Delsarte–Yudin and Cohn–Woo three-point bounds for 24 particles on the sphere S² with the Gaussian core exp(−5r²)

N = 24 classical particles lie on the unit sphere in ℝ³, and r is the chord between two. The energy E sums exp(−5r²) over all 276 pairs, and E₀ is its minimum.

Bounds are rounded outwards (lower ones down, upper ones up). The percentages that pairs and triples leave or close come from the printed bounds.

With t = x·y = 1 − r²/2, a pair has f(t) = exp(10t − 10). The zonal polynomials of S² are P₁ = t, P₂ = (3t² − 1)/2, P₃ = (5t³ − 3t)/2, P₄ = (35t⁴ − 30t² + 3)/8, P₅ = (63t⁵ − 70t³ + 15t)/8, P₆ = (231t⁶ − 315t⁴ + 105t² − 5)/16, … By the addition theorem, each structure factor S_k = 1 + (1/12) Σ_pairs P_k(t) is a sum of squares. For h = Σ c_k P_k,
E = 288 c₀ − 12 h(1) + Σ_pairs (f − h) + 12 Σ_(k≥1) c_k S_k,
so E₀ ≥ 288 c₀ − 12 h(1) if h ≤ f and c₁, c₂, … ≥ 0.

Where should h touch f? The uniform moments are ⟨t^j⟩ = 0, 1/3, 0, 1/5, 0, 1/7, 0, 1/9, … If S₁ to S_m vanished, a particle's 23 partners would have Σ t^j = 24⟨t^j⟩ − 1 = −1, 7, −1, 19/5, −1, 17/7, −1, 5/3, … up to j = m. Rule m, the Gauss or Radau quadrature for these sums, puts w partners at each root t of a polynomial. As f's derivatives are nonnegative, its Hermite interpolant there is an h ≤ f. Each has c_k ≥ 0, and proves E₀ ≥ 12 Σ w f. The last column is the rule's own 1 + Σ w P_(m+1)(t), which no real configuration can make negative. All entries are calculated from the unrounded t and w.
m | polynomial | t (w) | f(t) | lower bound | S_(m+1)
1 | 23t + 1 | −1/23 (23) | 2.939×10⁻⁵ | 0.008 | −10
2 | (t + 1)(11t − 3) | −1 (5.71), 3/11 (17.29) | 2.061×10⁻⁹, 0.0006942 | 0.14 | −11
3 | 10t² + t − 3 | −3/5 (11.36), 1/2 (11.64) | 1.125×10⁻⁷, 0.006738 | 0.94 | −7.0
4 | (t + 1)(15t² − 4t − 3) | −1 (2.5), −1/3 (11.57), 3/5 (8.93) | 2.061×10⁻⁹, 1.620×10⁻⁶, 0.01832 | 1.96 | −6.7
5 | 25t³ + 5t² − 13t − 1 | −0.792 (6.14), −0.076 (9.94), 0.668 (6.91) | 1.642×10⁻⁸, 2.133×10⁻⁵, 0.03617 | 3.003 | −4.2
6 | (t + 1)(35t³ − 5t² − 15t + 1) | −1 (1.33), −0.621 (7.07), 0.066 (8.64), 0.698 (5.95) | 2.061×10⁻⁹, 9.108×10⁻⁸, 8.774×10⁻⁵, 0.04886 | 3.499 | −2.8
7 | 70t⁴ + 35t³ − 45t² − 15t + 3 | −0.891 (3.3), −0.465 (6.62), 0.146 (7.55), 0.710 (5.52) | 6.131×10⁻⁹, 4.344×10⁻⁷, 0.0001948, 0.05517 | 3.673 | 0.88
At m = 8, the rule has a root outside (−1, 1). Rule 7 has S₉ = 7.4, S₁₀ = 0.36, S₁₁ = −2.2, S₁₂ = 1.2, S₁₃ = −0.013. Imposing S_k ≥ 0 up to k = 24 gives 3.7074.

For an explicit h of degree 5, round the nodes to −0.8, −0.8, −0.1, −0.1, 0.7, 0.7 (doubled where h is tangent). Calculated unrounded and shown to 5 decimals (or to one digit where that would give 0), f's divided differences are
order 0: 2×10⁻⁸, 2×10⁻⁸, 0.00002, 0.00002, 0.04979, 0.04979
order 1: 2×10⁻⁷, 0.00002, 0.00017, 0.06221, 0.49787
order 2: 0.00003, 0.0002, 0.07756, 0.54457
order 3: 0.00024, 0.05157, 0.58377
order 4: 0.03422, 0.3548
order 5: 0.21372
h = 2×10⁻⁸ + (2×10⁻⁷)(t + 0.8) + 0.00003(t + 0.8)² + 0.00024(t + 0.8)²(t + 0.1) + 0.03422(t + 0.8)²(t + 0.1)² + 0.21372(t + 0.8)²(t + 0.1)²(t − 0.7)
= −0.0007 − 0.015t − 0.0807t² − 0.00015t³ + 0.26931t⁴ + 0.21372t⁵
= 0.02626 + 0.07651 P₁ + 0.10009 P₂ + 0.09493 P₃ + 0.06156 P₄ + 0.02714 P₅.
Here f − h = (t + 0.8)²(t + 0.1)²(t − 0.7)² f⁽⁶⁾(ξ)/720 ≥ 0, h(1) = 0.3865 and E₀ ≥ 2.92.

Could real particles follow rule 7? Call its shells A, B, C, D. The polynomials ℓ_a = Σ ℓ_ak P_k that are 1 on shell a and 0 on the others are 0.1163 − 0.432 P₁ + 0.3686 P₂ − 0.5656 P₃, 0.3397 − 0.1935 P₁ + 0.0765 P₂ + 1.3084 P₃, 0.2211 − 0.1432 P₁ − 1.2044 P₂ − 1.1193 P₃, 0.3229 + 0.7687 P₁ + 0.7594 P₂ + 0.3765 P₃. Sums of their products would be uniform averages, so a pair in shell c, at t, would carry 24 Σ ℓ_ak ℓ_bk P_k(t)/n_k − ℓ_a(1)δ_bc − ℓ_b(1)δ_ac triangles with the other sides a and b, where n_k = 1, 3, 5, 7 counts harmonics. The table uses the unrounded t and ℓ, and takes each triangle on one of its sides.
ab on c | Gram determinant | count
AA on A | −2.796 | −0.003
AB on A | −1.542 | 0.01
AC on A | −0.378 | 0.013
AD on A | 0.036 | 2.284
BB on A | −0.611 | −0.012
BC on A | 0.089 | 3.468
BD on A | 0.074 | 3.157
CC on A | 0.126 | 3.982
CD on A | −0.504 | 0.089
DD on A | −1.702 | −0.007
BB on B | 0.151 | 2.182
BC on B | 0.609 | 1.783
BD on B | 0.37 | 1.663
CC on B | 0.722 | 1.789
CD on B | 0.162 | 2.25
DD on B | −0.694 | 0.035
CC on C | 0.943 | 1.523
CD on C | 0.483 | 1.717
DD on C | 0.117 | 1.793
DD on D | 0.203 | 2.033
The count is negative for AA on A, BB on A and DD on A. The count is positive, although a negative determinant forbids the triangle, for AB on A, AC on A, CD on A and DD on B.

For three distinct particles x, y, z let u = x·y, v = x·z, p = y·z − uv and q = (1 − u²)(1 − v²). The zonal polynomials of the azimuths about x become Q₀ = 1, Q₁ = p, Q₂ = 2p² − q, Q₃ = 4p³ − 3pq, Q₄ = 8p⁴ − 8p²q + q², Q₅ = 16p⁵ − 20p³q + 5pq², … Averaged over triples, M_k[i, j] = 22⟨u^i v^j Q_k⟩ + ⟨u^(i+j) (1 − u²)^k⟩ is positive semidefinite, by the same addition theorem, and the Gram determinant requires q ≥ p². A semidefinite program adds this up to total degree D, and interval arithmetic verifies its bound.
D | moments | nearest shells t (w) with w > 0.06, uncertified | lower bound | seconds
14 | 146 | …, −0.42 (4.2), 0.06 (4.8), 0.26 (3.2), 0.71 (0.1), 0.71 (5.2) | 3.7076 | 3.4
16 | 203 | …, −0.16 (0.3), 0.06 (4.1), 0.23 (3.5), 0.49 (0.2), 0.71 (5.3) | 3.7155 | 12

The best of 1000 numerical descents has, numerically, the point group O and the same distances around every particle, with t from −0.963 to 0.742. Its verified energy gives 3.7155 ≤ E₀ ≤ 3.7762. Pairs alone leave 1.8% of the upper bound. Triples close 0.3% of that at D = 14 and 11.8% at D = 16, leaving 1.6%.

At D = 16 the gain over pairs (uncertified) falls to 94% without q ≥ p², 87% without M₀, 26% without M₁, 41% without M₂, 26% without M₃ and 95% without M₄. It stays above 95% without M₅. These tests don't cover the other constraints. S₁ to S₁₀ are 0, 0.00019, 0, 0.00016, 0, 0.00061, 0, 1.7, 5.7, 0.28 in the relaxed optimum (where 0 means under 10⁻⁴) and 0, 0, 0, 0.0053, 0, 0.024, 0, 2.4, 4.2, 0.78 in the trial. On the trial, the certificate's slack comes from penalized triangles (71%), the S_k (11%), M₅ (6%) and smaller terms (12%).